Choosing operators to bound an observable: 4 electrons in 4 orbitals of the penta-2,4-dieniminium ion

The penta-2,4-dieniminium ion (C₅H₈N⁺, SMILES C=C/C=C/C=[NH2+], with its heavy atoms numbered from the left). Bond lengths in Å: C4–C5 1.40; C5–N 1.31; N–H14 1.01. We keep 4 electrons in 4 localized RHF/6-31G orbitals, and freeze the other 40. Filled in the mean field: 1 = σ(N–H14), 2 = π(C5–N). Empty: 3 = π*(C4–C5–N), 4 = σ*(N–H14).

Let a_p and b_p remove an up and a down electron from orbital p, and E_pq = a_p†a_q + b_p†b_q. Then H = Σ h_pq E_pq + ½ Σ (pq|rs) (E_pq E_rs − δ_qr E_ps) is defined by these rounded integrals, with h_pq = h_qp and (pq|rs) = (qp|rs) = (rs|pq). Any others are set to zero. That can drop small repulsion integrals. With that and the rounding, this H is only a model of the active space. Energies are in millihartree.
h11 = −2818, h22 = −2229, h33 = −1367, h44 = −1710, h14 = −275, h23 = −330
(11|11) = 774, (11|22) = 516, (11|33) = 342, (11|44) = 682, (22|22) = 557, (22|33) = 411, (22|44) = 460, (33|33) = 501, (33|44) = 312, (44|44) = 673
(12|12) = 42, (13|13) = 14, (14|14) = 169, (23|23) = 95, (24|24) = 19, (34|34) = 7
(11|14) = 60, (11|23) = 126, (22|14) = 119, (22|23) = 102, (33|14) = 67, (33|23) = −38, (44|14) = −3, (44|23) = 107
(12|13) = 23, (12|24) = 23, (12|34) = 15, (13|24) = 13, (13|34) = 9, (14|23) = 45, (24|34) = 11

E₀ is the lowest energy of this finite-basis H for 4 electrons with total spin 0. ⟨H⟩ is linear in the moments γ_pq = ⟨E_pq⟩ and Γ(pq|rs) = ⟨E_pq E_rs⟩ − δ_qr γ_ps, the spin-free one- and two-electron reduced density matrices (RDMs). As H is real, we can take the state to be real, with γ_pq = γ_qp and Γ(pq|rs) = Γ(rs|pq) = Γ(qp|sr). Minimizing ⟨H⟩ over all values of the moments that meet a chosen set of necessary conditions is a semidefinite program, and gives a lower bound (the variational 2-RDM method, or bootstrap).

Our operators are the excitations E_pq, the triplet excitations M_pq = √6 b_p†a_q, the singlet pairs S_pq = b_q a_p + b_p a_q, the triplet pairs T_pq = √6 a_q a_p, the hole pairs S† and T†, and c_p = √2 a_p and c†. The square roots only clear fractions. Averaging a state over all directions of its spin leaves γ and Γ unchanged, so we always do so, for trial states too. Then γ and Γ determine the averages of our operators' products. Normal ordering gives
⟨E_pq†E_rs⟩ = δ_pr γ_qs + Γ(qp|rs)
⟨M_pq†M_rs⟩ = 3δ_pr γ_qs − Γ(qp|rs) − 2Γ(qs|rp)
⟨S_pq†S_rs⟩ = Γ(pr|qs) + Γ(ps|qr)
⟨T_pq†T_rs⟩ = Γ(pr|qs) − Γ(ps|qr)

The N-representability conditions that we impose are:
- Sum rules, two for the number of electrons and one for the total spin: Σ γ_pp = 4, Σ_r Γ(pq|rr) = 3γ_pq and Σ_r Γ(pr|rq) = 0.
- Box bounds: 0 ≤ γ_pp ≤ 2, 0 ≤ Γ(pp|qq) ≤ 4, and any other γ is within ±1 and Γ within ±2.
- ⟨A†A⟩ ≥ 0 for each single operator A above.
- The square O†O has ⟨O†O⟩ ≥ 0 for every real combination O of the operators in a chosen basis, so that their moment matrix ⟨A†B⟩ is positive semidefinite. It has a block for each type of operator, and the constant 1 counts as type E. Complete blocks give the P (S, T), Q (S†, T†) and G (E, M) conditions.

This H is small enough to diagonalize, so we do that first. To make a trial state, we take the main kets of the exact lowest state, and optimize and round their amplitudes. This trial state, which we don't normalize, gives an upper bound. In its kets, pq creates the singlet pair a_p†b_q† + a_q†b_p†, and pp creates a_p†b_p†.
ψ = 200|11 22⟩ − 20|11 33⟩ − 17|22 44⟩ − 6|11 23⟩ + 3|12 34⟩ − 3|14 23⟩ − 2|11 44⟩ + 2|33 44⟩ − |14 33⟩
Its energy is U ≈ −6810.629, and its correlation energy, counted from its first ket, is 28. The orbitals hold 1.98, 1.98, 0.02 and 0.02 electrons. By the gap we mean U minus the lower bound, and by a gain or loss a rise or fall of the lower bound. We also solve with complete blocks beforehand, and use that bound and E₀ to judge our progress and decide when to stop.

We want to bound X = 0.5Γ(22|22) in the lowest state with this number and spin. It is the probability that orbital 2 holds two electrons, and is 0.9856 in ψ. That lowest state has ⟨H⟩ ≤ U, so we add that to the conditions, and find the least and the greatest X that they allow. We start from 10 operators, and add 11 by a greedy search for the energy's bound. That gives this basis:
Complete blocks: S†
Block E: E12, E13, E14, E23, E32, E34, E41, E42, E43
Block S: S23, S33

We first find the interval that complete blocks allow, so that we can stop if ours gets nearly as narrow. At each step we look for single operators or groups of up to three that would rule out the solution at either end, and shortlist them by cheap estimates that use ψ. We try each candidate by solving for both ends again, and keep the one that narrows the interval most per operator. Those that we show or work through are picked afterwards: the winner, the best for each end and for the energy, and a sample that favours the better ones. We give each with the lowest eigenvalue that its block would have at each end's solution, and with what it would gain for the energy's own lower bound. The ends are rounded outwards, and their rises and falls follow from the rounded ends. Choices are made before rounding, and ties or very near ties are broken arbitrarily. Gains, losses and computed bounds follow from the rounded gaps, so a very small gain or loss shows as zero. Moments, matrix entries, weights and other diagnostics are each rounded from unrounded values, so they can disagree in the last digits, or show as zero when small. Numbers are computed in floating point unless they are called proved. Proved bounds are also rounded outwards, and the proof rounds U up. By the minimizer we mean the optimal moments, taken near their analytic centre if they aren't unique.

Step 1. Now 0.8949 ≤ X ≤ 0.9998, and the gap is 17.67. We try 20 candidates, and show 7.
The solution with the least X has Γ(24|34) = −0.271 (0.00 in ψ; coefficient 22 in ⟨H⟩, counting every term with this moment), γ11 = 1.96, γ22 = 1.86, γ44 = 0.040, Γ(12|21) = −1.84, Γ(12|34) = −0.039, Γ(12|42) = 0.00, Γ(24|42) = −0.01 and Γ(34|43) = 0.000. For O = E34 + 0.3 E21 + 0.15 E42,
⟨O†O⟩ = [γ44 + Γ(34|43)] + 0.09[γ11 + Γ(12|21)] + 0.0225[γ22 + Γ(24|42)] + 0.6Γ(12|34) + 0.3Γ(24|34) + 0.09Γ(12|42) = 0.0400 + 0.0108 + 0.0416 − 0.0234 − 0.0813 + 0.0000 = −0.0123, against 0.055 in ψ.
add | eigenvalue at the least X | at the greatest | rise of the least X | fall of the greatest | gain for the energy
E21 | −0.020 | −0.017 | 0.0040 | 0.0001 | 0.27
E33 | −0.086 | −0.21 | 0.0141 | 0.0016 | 5.19
E44 | −0.13 | −0.11 | 0.0271 | 0.0016 | 6.17
M14, M44 | −0.30 | −0.30 | 0.0227 | 0.0016 | 5.60
M34, M42 | −0.12 | 0.027 | 0.0114 | 0.0000 | 0.97
S44 | −0.51 | −0.037 | 0.0180 | 0.0001 | 2.04
T12†, T24† | 0.038 | −0.18 | 0.0000 | 0.0013 | 2.32
We keep E44, which counts the electrons in σ*(N–H14).

Step 2. Now 0.9220 ≤ X ≤ 0.9982, and the gap is 11.50. We try 18 candidates, and show 9.
The solution with the least X has Γ(24|34) = −0.26 (0.00 in ψ; coefficient 22 in ⟨H⟩), Γ(22|33) = 0.04, Γ(23|32) = 0.04 and Γ(44|44) = 0. For O = S44 + 0.9 S23,
⟨O†O⟩ = 2Γ(44|44) + 0.81[Γ(22|33) + Γ(23|32)] + 3.6Γ(24|34) = 0.00 + 0.06 − 0.94 = −0.88, against 0.037 in ψ.
add | at the least | at the greatest | rise | fall | energy
E24 | −0.22 | −0.051 | 0.0169 | 0.0004 | 2.19
E33 | −0.035 | −0.00045 | 0.0073 | 0.0001 | 0.21
M11, M41 | −0.0060 | −0.0051 | 0.0002 | 0.0002 | 0.67
M24, M34 | −0.10 | 0.0081 | 0.0080 | 0.0000 | 0.01
M24, M43 | −0.65 | −0.15 | 0.0166 | 0.0004 | 1.94
M34, M42 | −0.10 | 0.028 | 0.0135 | 0.0000 | 1.02
S11 | −0.0015 | −0.00049 | 0.0007 | 0.0000 | 0.11
S22 | −0.050 | −0.0050 | 0.0107 | 0.0003 | 4.12
S44 | −0.49 | −0.094 | 0.0185 | 0.0004 | 2.08
We keep S44, which takes a singlet pair from σ*(N–H14).

Step 3. Now 0.9405 ≤ X ≤ 0.9978, and the gap is 9.42. We try 18 candidates, and show 10.
The solution with the least X has Γ(14|44) = 0.0115 (0.000 in ψ; coefficient −6 in ⟨H⟩), Γ(44|44) = 0.004 (0.015 in ψ), Γ(11|44) = 0.006 and Γ(14|41) = 0.006. For O = S44 − 0.9 S14,
⟨O†O⟩ = 2Γ(44|44) + 0.81[Γ(11|44) + Γ(14|41)] − 3.6Γ(14|44) = 0.008 + 0.010 − 0.041 = −0.023, against 0.033 in ψ.
add | at the least | at the greatest | rise | fall | energy
E11 | −0.013 | −0.0044 | 0.0037 | 0.0003 | 1.31
E11, E33 | −0.046 | −0.0045 | 0.0074 | 0.0003 | 1.48
E24 | −0.018 | −0.0061 | 0.0007 | 0.0001 | 0.18
E31 | −0.00062 | −0.00038 | 0.0001 | 0.0000 | 0.05
E33 | −0.027 | −0.00026 | 0.0044 | 0.0000 | 0.20
M22, M44 | 0.065 | −0.0015 | 0.0000 | 0.0001 | 0.29
S11 | −0.050 | −0.018 | 0.0054 | 0.0003 | 2.15
S14 | −0.021 | −0.0074 | 0.0021 | 0.0001 | 0.17
S22 | −0.049 | −0.0091 | 0.0016 | 0.0003 | 2.70
T14†, T23† | −0.014 | −0.0067 | 0.0001 | 0.0000 | 0.02
We keep S11, which takes a singlet pair from σ(N–H14).

Step 4. Now 0.9459 ≤ X ≤ 0.9975, and the gap is 7.27. We try 17 candidates, and show 7.
The solution with the greatest X has Γ(22|22) = 1.995 (1.971 in ψ) and γ33 = 0.005 (0.024 in ψ). For A = M22 and B = M33,
⟨A†A⟩ = 3γ22 − 3Γ(22|22) = 0
⟨A†B⟩ = −Γ(22|33) − 2Γ(23|32) = −0.0041, ⟨B†B⟩ = 3γ33 − 3Γ(33|33) = 0.002
So O = A + 0.8B has ⟨O†O⟩ = −0.0053, against 0.0048 in ψ.
add | at the least | at the greatest | rise | fall | energy
1 | −0.012 | −0.0029 | 0.0034 | 0.0003 | 0.81
1, E33 | −0.043 | −0.0030 | 0.0085 | 0.0004 | 1.09
E11 | −0.012 | −0.0029 | 0.0034 | 0.0003 | 0.81
E22 | −0.020 | −0.0029 | 0.0051 | 0.0003 | 0.93
E33 | −0.026 | −0.00066 | 0.0055 | 0.0001 | 0.17
M22, M33 | 0.0071 | −0.0034 | 0.0000 | 0.0003 | 0.46
S14 | −0.0027 | −0.0041 | 0.0001 | 0.0000 | 0.04
We keep E33, which counts the electrons in π*(C4–C5–N).

Step 5. Now 0.9514 ≤ X ≤ 0.9974, and the gap is 7.10. We try 16 candidates, and show 8.
The solution with the least X has Γ(14|44) = 0.017 (0.000 in ψ; coefficient −6 in ⟨H⟩) and Γ(24|43) = −0.023 (0.000 in ψ; coefficient 22 in ⟨H⟩). For A = M44, B = M14 and C = M23,
⟨A†A⟩ = 3γ44 − 3Γ(44|44) = 0.014
⟨A†B⟩ = −3Γ(14|44) = −0.050, ⟨B†B⟩ = 3γ44 − 2Γ(11|44) − Γ(14|41) = 0.06
⟨A†C⟩ = −Γ(23|44) − 2Γ(24|43) = 0.053, ⟨B†C⟩ = −2Γ(12|34) − Γ(14|32) = 0.03, ⟨C†C⟩ = 3γ33 − 2Γ(22|33) − Γ(23|32) = 0.15
So O = A + 0.6B − 0.4C has ⟨O†O⟩ = −0.057, against 0.026 in ψ.
add | at the least | at the greatest | rise | fall | energy
1 | −0.013 | −0.0031 | 0.0030 | 0.0003 | 0.92
E11 | −0.013 | −0.0031 | 0.0028 | 0.0003 | 0.89
E21 | −0.0064 | −0.0043 | 0.0003 | 0.0001 | 0.10
E22 | −0.013 | −0.0031 | 0.0032 | 0.0003 | 0.94
M14, M23, M44 | −0.039 | −0.0058 | 0.0009 | 0.0000 | 0.16
M23, M32, M44 | −0.038 | −0.0053 | 0.0003 | 0.0000 | 0.49
S12, S24, S34 | −0.036 | 0 | 0.0020 | 0.0000 | 0.39
S14 | −0.016 | −0.0043 | 0.0030 | 0.0000 | 0.35
We keep E22, which counts the electrons in π(C5–N).

Step 6. Now 0.9546 ≤ X ≤ 0.9971, and the gap is 6.16. We try 15 candidates, and show 7.
The solution with the least X has Γ(24|43) = −0.035 (0.000 in ψ; coefficient 22 in ⟨H⟩) and Γ(23|44) = −0.020 (0.000 in ψ; coefficient 214 in ⟨H⟩). For A = S24, B = S34 and C = S12,
⟨A†A⟩ = Γ(22|44) + Γ(24|42) = 0
⟨A†B⟩ = Γ(23|44) + Γ(24|43) = −0.056, ⟨B†B⟩ = Γ(33|44) + Γ(34|43) = 0.02
⟨A†C⟩ = Γ(12|24) + Γ(14|22) = −0.01, ⟨B†C⟩ = Γ(13|24) + Γ(14|23) = −0.17, ⟨C†C⟩ = Γ(11|22) + Γ(12|21) = 1.92
So O = A + B + 0.1C has ⟨O†O⟩ = −0.11, against 0.020 in ψ.
add | at the least | at the greatest | rise | fall | energy
E11 | −0.017 | −0.0021 | 0.0044 | 0.0003 | 1.19
1 | −0.0078 | −0.00084 | 0.0044 | 0.0003 | 1.19
M22, M33 | −0.0061 | −0.0017 | 0.0001 | 0.0001 | 0.23
M22, M44 | 0.0062 | −0.0033 | 0.0000 | 0.0002 | 0.63
S12, S24, S34 | −0.054 | 0 | 0.0021 | 0.0000 | 0.19
S14 | −0.020 | −0.0073 | 0.0044 | 0.0000 | 0.51
S22 | −0.043 | −0.0084 | 0.0038 | 0.0004 | 1.93
We keep E11, which counts the electrons in σ(N–H14).

Step 7. Now 0.9590 ≤ X ≤ 0.9968, and the gap is 4.97. We try 12 candidates, and show 6.
The solution with the least X has Γ(12|31) = 0.11 (0.05 in ψ; coefficient 46 in ⟨H⟩) and Γ(13|31) = −0.06 (−0.02 in ψ; coefficient 14 in ⟨H⟩). For A = E13, B = E34, C = E12 and D = E21,
⟨A†A⟩ = γ33 + Γ(13|31) = 0.0024
⟨A†B⟩ = Γ(13|43) = −0.0030, ⟨B†B⟩ = γ44 + Γ(34|43) = 0.0148
⟨A†C⟩ = γ23 + Γ(12|31) = 0.0039, ⟨B†C⟩ = Γ(12|43) = −0.0028, ⟨C†C⟩ = γ22 + Γ(12|21) = 0.014
⟨A†D⟩ = Γ(12|13) = −0.0016, ⟨B†D⟩ = Γ(12|34) = −0.0260, ⟨C†D⟩ = Γ(12|12) = 0.0103, ⟨D†D⟩ = γ11 + Γ(12|21) = 0.057
So O = A + 0.8B − 0.4C + 0.4D has ⟨O†O⟩ = −0.0041, against 0.0080 in ψ.
add | at the least | at the greatest | rise | fall | energy
E21 | −0.0030 | −0.0034 | 0.0002 | 0.0000 | 0.08
E24 | −0.019 | −0.0026 | 0.0015 | 0.0000 | 0.13
M11, M44 | −0.013 | −0.0015 | 0.0018 | 0.0001 | 0.31
M22, M33 | −0.013 | −0.0023 | 0.0018 | 0.0004 | 0.78
M22, M44 | −0.0029 | −0.0042 | 0.0002 | 0.0003 | 0.92
S22 | −0.023 | −0.0077 | 0.0032 | 0.0002 | 1.08
We keep S22, which takes a singlet pair from π(C5–N).

Step 8. Now 0.9622 ≤ X ≤ 0.9966, and the gap is 3.89. We try 11 candidates, and show 8.
The solution with the least X has Γ(13|24) = −0.08 (0.00 in ψ; coefficient 26 in ⟨H⟩) and Γ(14|14) = −0.192 (−0.168 in ψ; coefficient 169 in ⟨H⟩). For A = M14, B = M41 and C = M32,
⟨A†A⟩ = 3γ44 − 2Γ(11|44) − Γ(14|41) = 0.052
⟨A†B⟩ = −3Γ(14|14) = 0.575, ⟨B†B⟩ = 3γ11 − 2Γ(11|44) − Γ(14|41) = 5.93
⟨A†C⟩ = −2Γ(13|24) − Γ(14|23) = 0.26, ⟨B†C⟩ = −2Γ(12|34) − Γ(14|32) = 0.02, ⟨C†C⟩ = 3γ22 − 2Γ(22|33) − Γ(23|32) = 5.77
So O = A − 0.1B − 0.05C has ⟨O†O⟩ = −0.015, against 0.0088 in ψ.
add | at the least | at the greatest | rise | fall | energy
E21 | −0.0021 | −0.0039 | 0.0001 | 0.0001 | 0.02
E24 | −0.0017 | −0.0042 | 0.0000 | 0.0001 | 0.00
M11, M44 | −0.0068 | −0.0038 | 0.0007 | 0.0003 | 0.27
M14, M32, M41 | −0.016 | −0.0049 | 0.0052 | 0.0004 | 1.20
M22, M33 | −0.0067 | −0.0038 | 0.0007 | 0.0003 | 0.27
M22, M44 | −0.0036 | −0.0061 | 0.0002 | 0.0006 | 0.59
S14 | −0.0024 | −0.0029 | 0.0001 | 0.0001 | 0.06
T14†, T23† | −0.0083 | −0.012 | 0.0001 | 0.0001 | 0.05
We keep M14, M32 and M41.

Step 9. Now 0.9674 ≤ X ≤ 0.9962, and the gap is 2.688. We try 15 candidates, and show 9.
The solution with the least X has Γ(13|31) = −0.050 (−0.024 in ψ; coefficient 14 in ⟨H⟩). For A = E13, B = E42 and C = E31,
⟨A†A⟩ = γ33 + Γ(13|31) = 0.0028
⟨A†B⟩ = Γ(13|24) = −0.068, ⟨B†B⟩ = γ22 + Γ(24|42) = 1.93
⟨A†C⟩ = Γ(13|13) = −0.055, ⟨B†C⟩ = Γ(13|42) = 0.01, ⟨C†C⟩ = γ11 + Γ(13|31) = 1.93
So O = A + 0.04B + 0.03C has ⟨O†O⟩ = −0.0011, against 0.0051 in ψ.
add | at the least | at the greatest | rise | fall | energy
E21 | −0.0032 | −0.0045 | 0.0002 | 0.0001 | 0.032
E24 | −0.0091 | −0.0087 | 0.0005 | 0.0001 | 0.177
E31 | −0.0015 | −0.00090 | 0.0002 | 0.0001 | 0.031
M11 | −0.0013 | −0.00087 | 0.0002 | 0.0000 | 0.082
M12, M21, M43 | 0 | −0.011 | 0.0000 | 0.0001 | 0.045
M12, M34, M43 | −0.0091 | −0.0061 | 0.0001 | 0.0001 | 0.090
M22 | −0.0033 | −0.0010 | 0.0001 | 0.0001 | 0.058
M23 | −0.025 | −0.012 | 0.0020 | 0.0007 | 0.613
S14 | −0.0016 | −0.0051 | 0.0001 | 0.0001 | 0.081
We keep M23, which moves an electron from π*(C4–C5–N) to π(C5–N) and flips its spin.

Step 10. Now 0.9694 ≤ X ≤ 0.9955, and the gap is 2.075. We try 13 candidates, and show 9.
The solution with the least X has Γ(13|31) = −0.049 (−0.024 in ψ; coefficient 14 in ⟨H⟩) and Γ(13|42) = 0.005 (0.000 in ψ; coefficient 26 in ⟨H⟩). For A = E24 and B = E13,
⟨A†A⟩ = γ44 + Γ(24|42) = 0
⟨A†B⟩ = Γ(13|42) = 0.0052, ⟨B†B⟩ = γ33 + Γ(13|31) = 0.001
So O = A − 0.9B has ⟨O†O⟩ = −0.0086, against 0.00064 in ψ.
add | at the least | at the greatest | rise | fall | energy
E21 | −0.0026 | −0.0036 | 0.0002 | 0.0001 | 0.032
E24 | −0.0056 | −0.0083 | 0.0008 | 0.0006 | 0.280
E31 | −0.0010 | −0.00084 | 0.0002 | 0.0000 | 0.023
M11 | −0.0018 | −0.0016 | 0.0002 | 0.0000 | 0.036
M12, M21, M43 | 0 | −0.00014 | 0.0000 | 0.0000 | 0.000
M22, M44 | −0.012 | −0.0079 | 0.0010 | 0.0009 | 0.303
M33 | −0.0040 | −0.0010 | 0.0004 | 0.0000 | 0.069
S14 | −0.0012 | −0.0038 | 0.0001 | 0.0001 | 0.044
T14†, T23† | −0.014 | −0.017 | 0.0007 | 0.0003 | 0.192
We keep E24, which moves an electron from σ*(N–H14) to π(C5–N).

Step 11. Now 0.9702 ≤ X ≤ 0.9949, and the gap is 1.795. We try 12 candidates, and show 5.
The solution with the least X has Γ(13|31) = −0.047 (−0.024 in ψ; coefficient 14 in ⟨H⟩). For A = E13, B = E34 and C = E21,
⟨A†A⟩ = γ33 + Γ(13|31) = 0.0005
⟨A†B⟩ = Γ(13|43) = −0.0011, ⟨B†B⟩ = γ44 + Γ(34|43) = 0.0170
⟨A†C⟩ = Γ(12|13) = −0.0026, ⟨B†C⟩ = Γ(12|34) = −0.0255, ⟨C†C⟩ = γ11 + Γ(12|21) = 0.047
So O = A + 0.6B + 0.4C has ⟨O†O⟩ = −0.0015, against 0.0030 in ψ.
add | at the least | at the greatest | rise | fall | energy
E21 | −0.0043 | −0.0025 | 0.0011 | 0.0002 | 0.194
M11, M22 | −0.0088 | −0.0039 | 0.0008 | 0.0002 | 0.119
M11, M33 | −0.011 | −0.0049 | 0.0013 | 0.0001 | 0.124
M33 | −0.0048 | −0.00063 | 0.0007 | 0.0000 | 0.067
T14†, T23† | −0.0048 | −0.0020 | 0.0010 | 0.0001 | 0.125
We keep E21, which moves an electron from σ(N–H14) to π(C5–N).

Step 12. Now 0.9713 ≤ X ≤ 0.9947, and the gap is 1.601. We try 12 candidates, and show 8.
The solution with the least X has Γ(12|43) = −0.006 (−0.001 in ψ; coefficient 30 in ⟨H⟩) and Γ(23|32) = 0.011 (0.003 in ψ; coefficient 95 in ⟨H⟩). For A = T14 and B = T23,
⟨A†A⟩ = Γ(11|44) − Γ(14|41) = 0
⟨A†B⟩ = Γ(12|43) − Γ(13|42) = −0.007, ⟨B†B⟩ = Γ(22|33) − Γ(23|32) = 0
So O = A + B has ⟨O†O⟩ = −0.014, against 0.0015 in ψ.
add | at the least | at the greatest | rise | fall | energy
E31 | −0.00089 | −0.00012 | 0.0003 | 0.0001 | 0.011
M11 | −0.0030 | −0.0034 | 0.0006 | 0.0002 | 0.091
M11, M22 | −0.0080 | −0.0050 | 0.0011 | 0.0004 | 0.181
M11, M33 | −0.010 | −0.0062 | 0.0013 | 0.0003 | 0.146
M22, M44 | −0.0077 | −0.0077 | 0.0010 | 0.0006 | 0.200
M33 | −0.0051 | −0.00085 | 0.0008 | 0.0001 | 0.078
M33, M44 | −0.0081 | −0.0051 | 0.0015 | 0.0004 | 0.167
T14, T23 | −0.0070 | −0.0030 | 0.0017 | 0.0006 | 0.269
We keep T14 and T23.

Step 13. Now 0.9730 ≤ X ≤ 0.9941, and the gap is 1.332. We try 11 candidates, and show 5.
The solution with the least X has Γ(23|23) = −0.26 (−0.20 in ψ; coefficient 95 in ⟨H⟩). For A = M23, B = M44 and C = M32,
⟨A†A⟩ = 3γ33 − 2Γ(22|33) − Γ(23|32) = 0.1035
⟨A†B⟩ = −Γ(23|44) − 2Γ(24|43) = −0.0068, ⟨B†B⟩ = 3γ44 − 3Γ(44|44) = 0.0059
⟨A†C⟩ = −3Γ(23|23) = 0.770, ⟨B†C⟩ = −Γ(23|44) − 2Γ(24|43) = −0.007, ⟨C†C⟩ = 3γ22 − 2Γ(22|33) − Γ(23|32) = 5.84
So O = A + 0.7B − 0.13C has ⟨O†O⟩ = −0.0034, against 0.011 in ψ.
add | at the least | at the greatest | rise | fall | energy
M11, M22 | −0.010 | −0.0069 | 0.0018 | 0.0005 | 0.234
M11, M33 | −0.010 | −0.0078 | 0.0015 | 0.0003 | 0.194
M22, M44 | −0.010 | −0.0089 | 0.0018 | 0.0006 | 0.257
M44 | −0.0046 | −0.0040 | 0.0011 | 0.0002 | 0.148
S14 | −0.0015 | −0.0032 | 0.0000 | 0.0001 | 0.016
We keep M44, which flips the spin in σ*(N–H14).

Step 14. Now 0.9741 ≤ X ≤ 0.9939, and the gap is 1.184. We try 5 candidates.
The solution with the greatest X has Γ(22|22) = 1.988 (1.971 in ψ). For A = M22 and B = M44,
⟨A†A⟩ = 3γ22 − 3Γ(22|22) = 0
⟨A†B⟩ = −Γ(22|44) − 2Γ(24|42) = 0.0051, ⟨B†B⟩ = 3γ44 − 3Γ(44|44) = 0.004
So O = A − 0.7B has ⟨O†O⟩ = −0.0052, against 0.013 in ψ.
add | at the least | at the greatest | rise | fall | energy
E31 | −0.00091 | −0.00013 | 0.0003 | 0.0001 | 0.027
M11 | −0.000062 | −0.00070 | 0.0000 | 0.0001 | 0.004
M22 | −0.0045 | −0.0053 | 0.0007 | 0.0004 | 0.109
M33 | −0.0041 | −0.0030 | 0.0006 | 0.0002 | 0.069
S14 | −0.00028 | −0.00041 | 0.0000 | 0.0000 | 0.004
We keep M22, which flips the spin in π(C5–N).

We have added 17 operators. We stop here, because little is left to gain in this way. A greedy search for the energy's bound, in which we allow larger groups, would have added the constant, E11, E21, E22, E24, E44, M14, M22, M23, M32, M41, M44, S11, S22, S44, T14 and T23 instead.
basis | least X | greatest X | energy's gap
chosen for X | 0.9748 | 0.9935 | 1.075
chosen for the energy | 0.9748 | 0.9935 | 1.075
complete | 0.9753 | 0.9933 | 1.017

For a proof, we bound H + fX from below with our basis, where 1/|f| is about the multiplier of the energy condition at each end. The certificates, rounded to rational numbers and verified in exact arithmetic, prove that in every state with this number and spin:
⟨H⟩ + 160X ≥ −6654.657, so ⟨H⟩ ≤ −6810.629 gives X ≥ 0.9748.
⟨H⟩ − 380X ≥ −7188.124, so ⟨H⟩ ≤ −6810.629 gives X ≤ 0.9935.
So we have proved 0.9748 ≤ X ≤ 0.9935 in the lowest state of this H with this number and spin. The exact state from our earlier diagonalization has X ≈ 0.9862.